Onsager's lower bound for Ge²²⁺

Ge²²⁺ (neon-like germanium) has 10 electrons and a fixed nucleus, with H = Σᵢ(−½∇ᵢ² − 32/rᵢ) + W (continuum, nonrelativistic, atomic units), where W sums 1/rᵢⱼ over 45 pairs. Bound its lowest energy E by replacing W with a one-electron potential.

Bounds are rounded outwards (lower ones down, upper ones up). Gaps and percentages come from the printed numbers.

The Hartree–Fock determinant 1s² 2s² 2p⁶ ¹S gives E ≤ −1783.0. Its repulsion, 249.1, is a spherical Hartree energy of 299.9 less X = 50.8 for exchange and self-interaction. Dropping W leaves hydrogenic shells with 2 and 8 electrons, so E ≥ −32²(2/2 + 8/8) = −2048.0.

Smear each electron into a unit cloud ∝ exp(−|x − xᵢ|²/s²). By Newton's theorem two clouds repel by at most 1/rᵢⱼ, and the 10 clouds minus any screening charge σ have positive Coulomb energy, a square that we drop. If σ is a sum of Gaussians with charges q and radii a,

W ≥ Σᵢu(rᵢ) − D,  u(r) = Σq erf(r/√(a² + s²))/r − 1/(√(2π)s),  D = ΣΣqq′/√(π(a² + a′²)).

The electrons are now independent, so E is at least the sum of the 10 lowest levels of −½∇² − 32/r + u, less D. One Gaussian, with q = 9.82, a = 0.15 and s = 0.069, makes u = 9.82 erf(r/√0.027261)/r − 1/(0.069√(2π)) and D = 9.82²/(0.15√(2π)) ≤ 256.48. Sturm counts bound the levels from below, per electron: 1s² −452.92, 2s² −87.76, 2p⁶ −83.43, so E ≥ −1581.94 − 256.48 ≥ −1838.5.

Mean radii run from 0.048 to 0.21, so let each electron take, at each r, the allowed s that makes u largest. Each row refits the parameters (the first four rows start from the later ones), and its gap is measured from −1783.0.

Gaussians in σ | total charge | allowed widths | E ≥ | gap | gap/X | seconds
1 | 9.82 | 0.069 | −1838.5 | 55.5 | 1.09 | 0.4
3 | 10.01 | 0.067 | −1837.2 | 54.2 | 1.07 | 0.2
3 | 10.02 | 0.047, 0.092 | −1829.8 | 46.8 | 0.921 | 0.4
3 | 10 | 0.041, 0.069, 0.11 | −1827.7 | 44.7 | 0.880 | 0.4
1 | 9.25 | all | −1830.4 | 47.4 | 0.933 | 0.3
2 | 9.86 | all | −1825.7 | 42.7 | 0.841 | 0.4
3 | 9.97 | all | −1825.6 | 42.6 | 0.839 | 1

Of the first row's gap, more Gaussians alone remove 2.3%, free widths alone 15%, and both 23%.

With the single width 0.067, (q, a) = (1.17, 0.07), (3.79, 0.13), (5.05, 0.2) gives D ≤ 258.65 and, per electron, the lower bounds 1s² −451.05, 2s² −87.90, 2p⁶ −83.43, so E ≥ −1578.48 − 258.65 ≥ −1837.2.

The last row's (q, a) = (1.52, 0.046), (3.69, 0.12), (4.76, 0.22) gives D ≤ 271.05 (the unrounded sum of self-energies near 20.0, 45.3, 41.1 and cross terms near 49.2, 36.3, 79.1). At a few radii, with one term for each Gaussian and the smeared electron's self-energy last, adding the terms as rounded:

r | best s | u(r) | screened charge 32 − ru
0.02 | 0.033 | 29.1 + 33.2 + 24.1 − 12.1 = 74.3 | 30.5
0.05 | 0.040 | 22.9 + 31.3 + 23.6 − 10.0 = 67.8 | 28.6
0.1 | 0.058 | 14.3 + 26.2 + 22.2 − 6.9 = 55.8 | 26.4
0.2 | 0.096 | 7.5 + 17.2 + 18.1 − 4.2 = 38.6 | 24.3
0.5 | 0.25 | 3.02 + 7.30 + 9.20 − 1.60 = 17.92 | 23.0

Its lowest levels, beside those of the bare nucleus:

subshell | electrons | −32²/2n² | level ≥ | running sum
1s | 2 | −512 | −443.77 | −887.54
2s | 2 | −128 | −86.69 | −1060.92
2p | 6 | −128 | −82.26 | −1554.48

So E ≥ −1554.48 − 271.05 ≥ −1825.6, and the gap of 42.6 is 2.4% of the upper bound's size and 17% of the repulsion. Deleting each Gaussian in turn, without refitting, costs 18, 46 and 41.

Evaluating each step in the determinant splits the gap (uncertified):

source | first row | last row
smearing | 29.34 | 20.20
square: clouds about their mean | 24.16 | 21.90
square: that mean minus σ | 1.16 | 0.04
the rest: orbital relaxation, mesh and rounding | 0.84 | 0.46

The hole energy, u minus the potential of σ, stands in for exchange. Per electron:

orbital | ⟨r⟩ | s there | exchange | hole energy | ratio
1s | 0.048 | 0.040 | −10.7 | −16.1 | 1.5
2s | 0.21 | 0.10 | −3.76 | −6.58 | 1.8
2p | 0.18 | 0.088 | −3.63 | −7.43 | 2.0

Summed over the determinant's electrons, hole energies overshoot exchange by 11 and 28 in shells n = 1 and 2. The gap is 53% of the 2p orbital's binding energy, 80.1.